Density-matrix bounds for singlet dibromocarbene (CBr₂) as Br1–C–Br2 bends, (8e, 7o)

The model geometry, chosen for the singlet, is C2v, with these bond lengths in Å: each C–Br 1.88. Angle: Br1–C–Br2 110°. From there the angle Br1–C–Br2 is set to θ = 90°, 105°, 120°, 135°, 150°, 165° and 180°. At each point H is the Coulomb Hamiltonian of 8 electrons in the 7 natural orbitals of a ¹A₁ CASSCF/cc-pVDZ solution, with 34 inner orbitals (13 a₁, 5 a₂, 4 b₁, 12 b₂) kept full. This finite model is defined by its integrals in double precision, and its lower bounds say nothing about the continuum.

Orbitals at 105° (C2v labels; main atomic weights):
1 (b₁): π(C–Br); Br 4p 82%, C 2p 18%
2 (a₁): σ(C–Br); Br 4p 47%, C 2s 43%
3 (b₂): σ(C–Br); Br 4p 62%, C 2p 37%
4 (a₁): on C; C 2p 50%, C 2s 39%
5 (b₁): π*(C–Br); C 2p 81%, Br 4p 17%
6 (a₁): σ*(C–Br); Br 4p 40%, C 2p 37%
7 (b₂): σ*(C–Br); C 2p 56%, Br 4p 36%

E(θ) is H's lowest singlet eigenvalue, in millihartree (mEh) from −5182.516 hartree. The correlation energy will mean its depth below the restricted Hartree–Fock solution of H that is reached from Φ, the closed-shell determinant of these orbitals with most weight in that state. How do the lower bounds hold up along this path, and do MP2 or coupled cluster fall below them?

Energy bounds are rounded outwards (lower ones down, upper ones up), and MP2, CCSD and CCSD(T) energies towards E. The bounds' gaps, and the percentages that follow, come from the printed numbers.

⟨H⟩ is linear in the one- and two-electron density matrices (the moments), so its minimum under conditions that every state obeys is a lower bound, here certified in interval arithmetic. The minimizing moments are called the optimum. With annihilators a, occupations n = a†a and their total N, ⟨B†B⟩ ≥ 0 for any linear combination B of monomials aa (D), a†a† (Q) or a†a (G). For aaa (T1) or a†aa (T2), the three-electron terms cancel in ⟨B†B + BB†⟩ ≥ 0. The moments are spin-invariant, and obey the sum rules ⟨X(N − 8)⟩ = ⟨XS_z⟩ = 0 for X = 1 or a†a.

Full CI gives the trial state Ψ (¹A₁), which is numerically exact, so the gaps below are the lower bounds' own slack.
θ | natural occupations | weight of Φ | correlation energy | E ≤
90° | 1.98 1.97 1.96 1.93 0.07 0.04 0.04 | 0.93 | 80.3 | −47.466
105° | 1.98 1.97 1.97 1.93 0.08 0.04 0.04 | 0.92 | 79.3 | −80.131
120° | 1.98 1.97 1.97 1.92 0.08 0.04 0.04 | 0.92 | 79.5 | −78.252
135° | 1.98 1.97 1.97 1.90 0.10 0.05 0.04 | 0.91 | 80.8 | −58.692
150° | 1.98 1.97 1.96 1.88 0.12 0.06 0.03 | 0.90 | 83.1 | −28.168
165° | 1.98 1.96 1.96 1.83 0.16 0.07 0.03 | 0.87 | 84.4 | 8.356
180° | 1.98 1.97 1.97 1.71 0.26 0.08 0.03 | 0.82 | 73.1 | 38.571

Lower bounds, with each gap as a share of the correlation energy:
θ | DQ | DQG | DQG+T1 | DQG+T1+T2
90° | −355 (383%) | −55.03 (9.4%) | −51.10 (4.5%) | −47.886 (0.52%)
105° | −375 (372%) | −87.89 (9.8%) | −83.92 (4.8%) | −80.545 (0.52%)
120° | −367 (363%) | −86.47 (10%) | −82.30 (5.1%) | −78.672 (0.53%)
135° | −348 (358%) | −67.70 (11%) | −63.14 (5.5%) | −59.133 (0.55%)
150° | −322 (354%) | −38.34 (12%) | −33.13 (6.0%) | −28.650 (0.58%)
165° | −291 (355%) | −3.49 (14%) | 2.72 (6.7%) | 7.804 (0.65%)
180° | −247 (391%) | 25.08 (18%) | 32.38 (8.5%) | 38.006 (0.77%)
mean seconds | 0.06 | 0.1 | 0.2 | 0.9

Next is the DQG optimum, uncertified. An eigenvalue is the least value of a condition's mean square over B with coefficients of norm 1 (– if above −10⁻⁵). At 180° another singlet is so close that the optimum may resemble a mixture of states.
θ | DQG gap | largest difference from Ψ's occupations | T1 eigenvalue | T2 eigenvalue | gap closed by T1
90° | 7.564 | 0.019 | −0.0089 | −0.013 | 52%
105° | 7.759 | 0.021 | −0.0095 | −0.013 | 51%
120° | 8.218 | 0.023 | −0.010 | −0.013 | 51%
135° | 9.008 | 0.028 | −0.010 | −0.013 | 51%
150° | 10.172 | 0.034 | −0.010 | −0.015 | 51%
165° | 11.846 | 0.042 | −0.013 | −0.019 | 52%
180° | 13.491 | 0.047 | −0.018 | −0.025 | 54%

At 105°, Ψ has the leading weights |2222000⟩ 0.924, |2220200⟩ 0.023, |1212101⟩ 0.0064 (digits are occupations of that point's natural orbitals, in order). The DQG optimum violates T2, for example on orbitals 2 [σ(C–Br)], 4 [on C] and 5 [π*(C–Br)]. Take B₁ = a†₂↓a₅↓a₄↑ and B₂ = a†₂↓a₅↓a₂↑ (braces are anticommutators).
rounded mean of | Ψ | DQG
{B₁†, B₁} = (1−n₂↓)n₄↑n₅↓ + n₂↓(1−n₄↑)(1−n₅↓) = n₂↓ − n₂↓n₄↑ − n₂↓n₅↓ + n₄↑n₅↓ | 0.0104 | 0.0109
{B₂†, B₂} = n₂↑(1−n₂↓)n₅↓ + (1−n₂↑)n₂↓(1−n₅↓) | 0.0077 | 0.0023
{B₁†, B₂} = [(1−n₂↓)n₅↓ − n₂↓(1−n₅↓)]a†₄↑a₂↑ = −(n₂↓ − n₅↓)a†₄↑a₂↑ | 0.0061 | 0.0083
In the last column the cross term's size exceeds the Cauchy–Schwarz limit √(0.0109×0.0023) = 0.0050. For B = B₁ − B₂, ⟨B†B + BB†⟩ = 0.0109 + 0.0023 − 2×0.0083 = −0.0034, against 0.0059 in Ψ. Alone, this 2×2 block gives E ≥ −87.71, closing 2.3% of the gap.

That optimum also violates T1, for example on orbitals 2 [σ(C–Br)], 4 [on C], 5 [π*(C–Br)] and 7 [σ*(C–Br)]. Take B₁ = a₇↑a₅↑a₂↓ and B₂ = a₇↑a₅↑a₄↓.
rounded mean of | Ψ | DQG
{B₁†, B₁} = n₂↓n₅↑n₇↑ + (1−n₂↓)(1−n₅↑)(1−n₇↑) = 1 − n₂↓ − n₅↑ − n₇↑ + n₂↓n₅↑ + n₂↓n₇↑ + n₅↑n₇↑ | 0.0083 | 0.0100
{B₂†, B₂} = n₄↓n₅↑n₇↑ + (1−n₄↓)(1−n₅↑)(1−n₇↑) | 0.0065 | 0.0036
{B₁†, B₂} = [n₅↑n₇↑ − (1−n₅↑)(1−n₇↑)]a†₂↓a₄↓ = −(1 − n₅↑ − n₇↑)a†₂↓a₄↓ | 0.0052 | 0.0087
In the last column the cross term's size exceeds the Cauchy–Schwarz limit √(0.0100×0.0036) = 0.0060. For B = B₁ − B₂, ⟨B†B + BB†⟩ = 0.0100 + 0.0036 − 2×0.0087 = −0.0038, against 0.0044 in Ψ. Alone, this 2×2 block gives E ≥ −87.77, closing 1.5% of the gap.

At 180°, where the DQG gap is largest in mEh, Ψ has the leading weights |2222000⟩ 0.820, |2220200⟩ 0.116, |2220020⟩ 0.017. The DQG optimum violates T2, for example on orbitals 2 [σ(C–Br)], 4 [C 2pπ] and 6 [σ*(C–Br)]. Take B₁ = a†₄↓a₄↑a₂↑ and B₂ = a†₂↓a₆↑a₂↑.
rounded mean of | Ψ | DQG
{B₁†, B₁} = n₂↑n₄↑(1−n₄↓) + (1−n₂↑)(1−n₄↑)n₄↓ = n₄↓ + n₂↑n₄↑ − n₂↑n₄↓ − n₄↑n₄↓ | 0.002 | 0.005
{B₂†, B₂} = n₂↑(1−n₂↓)n₆↑ + (1−n₂↑)n₂↓(1−n₆↑) | 0.006 | 0.003
{B₁†, B₂} = −[n₂↑ + (1−n₂↑)]a†₂↓a†₄↑a₆↑a₄↓ = −a†₂↓a†₄↑a₆↑a₄↓ | 0.000 | −0.009
In the last column the cross term's size exceeds the Cauchy–Schwarz limit √(0.005×0.003) = 0.004. For B = B₁ + B₂, ⟨B†B + BB†⟩ = 0.005 + 0.003 − 2×0.009 = −0.010, against 0.008 in Ψ. Alone, this 2×2 block gives E ≥ 25.20, closing 0.9% of the gap.

That optimum also violates T1, for example on orbitals 2 [σ(C–Br)], 4 [C 2pπ], 5 [π*(C–Br)] and 6 [σ*(C–Br)]. Take B₁ = a₅↑a₄↑a₂↓ and B₂ = a₆↑a₅↑a₄↓.
rounded mean of | Ψ | DQG
{B₁†, B₁} = n₂↓n₄↑n₅↑ + (1−n₂↓)(1−n₄↑)(1−n₅↑) = 1 − n₂↓ − n₄↑ − n₅↑ + n₂↓n₄↑ + n₂↓n₅↑ + n₄↑n₅↑ | 0.009 | 0.005
{B₂†, B₂} = n₄↓n₅↑n₆↑ + (1−n₄↓)(1−n₅↑)(1−n₆↑) | 0.002 | 0.003
{B₁†, B₂} = −[n₅↑ + (1−n₅↑)]a†₂↓a†₄↑a₆↑a₄↓ = −a†₂↓a†₄↑a₆↑a₄↓ | 0.000 | −0.009
In the last column the cross term's size exceeds the Cauchy–Schwarz limit √(0.005×0.003) = 0.004. For B = B₁ + B₂, ⟨B†B + BB†⟩ = 0.005 + 0.003 − 2×0.009 = −0.010, against 0.011 in Ψ. Alone, this 2×2 block gives E ≥ 25.14, closing 0.4% of the gap.

MP2, CCSD (iterated from the CISD amplitudes) and CCSD(T) are floating-point values for the same H, on the restricted Hartree–Fock solution that Φ relaxes to.
θ | HOMO–LUMO gap (hartree) | MP2 | CCSD | CCSD(T)
90° | 0.56 | −27.8 | −45.2 | −47.09
105° | 0.54 | −60.1 | −78.0 | −79.77
120° | 0.52 | −57.4 | −76.30 | −77.89
135° | 0.49 | −36.4 | −56.82 | −58.32
150° | 0.46 | −3.8 | −26.44 | −27.76
165° | 0.43 | 35.4 | 9.90 | 8.81
180° | 0.39 | 63.5 | 40.7 | 39.48
All the values shown lie above the upper bounds, and so above E.

One point's lower bound and another's upper bound enclose E(180°) − E(105°), which the trial energies put at 118.702.
conditions | at least | at most | width over that
DQG | 25.08 − (−80.131) = 105.211 | 38.571 − (−87.89) = 126.461 | 18%
DQG+T1 | 32.38 − (−80.131) = 112.511 | 38.571 − (−83.92) = 122.491 | 8.4%
DQG+T1+T2 | 38.006 − (−80.131) = 118.137 | 38.571 − (−80.545) = 119.116 | 0.82%
DQG+T1+T2 proves that 105° is the lowest of these points in this orbital space, whereas DQG+T1 cannot rule out 120°.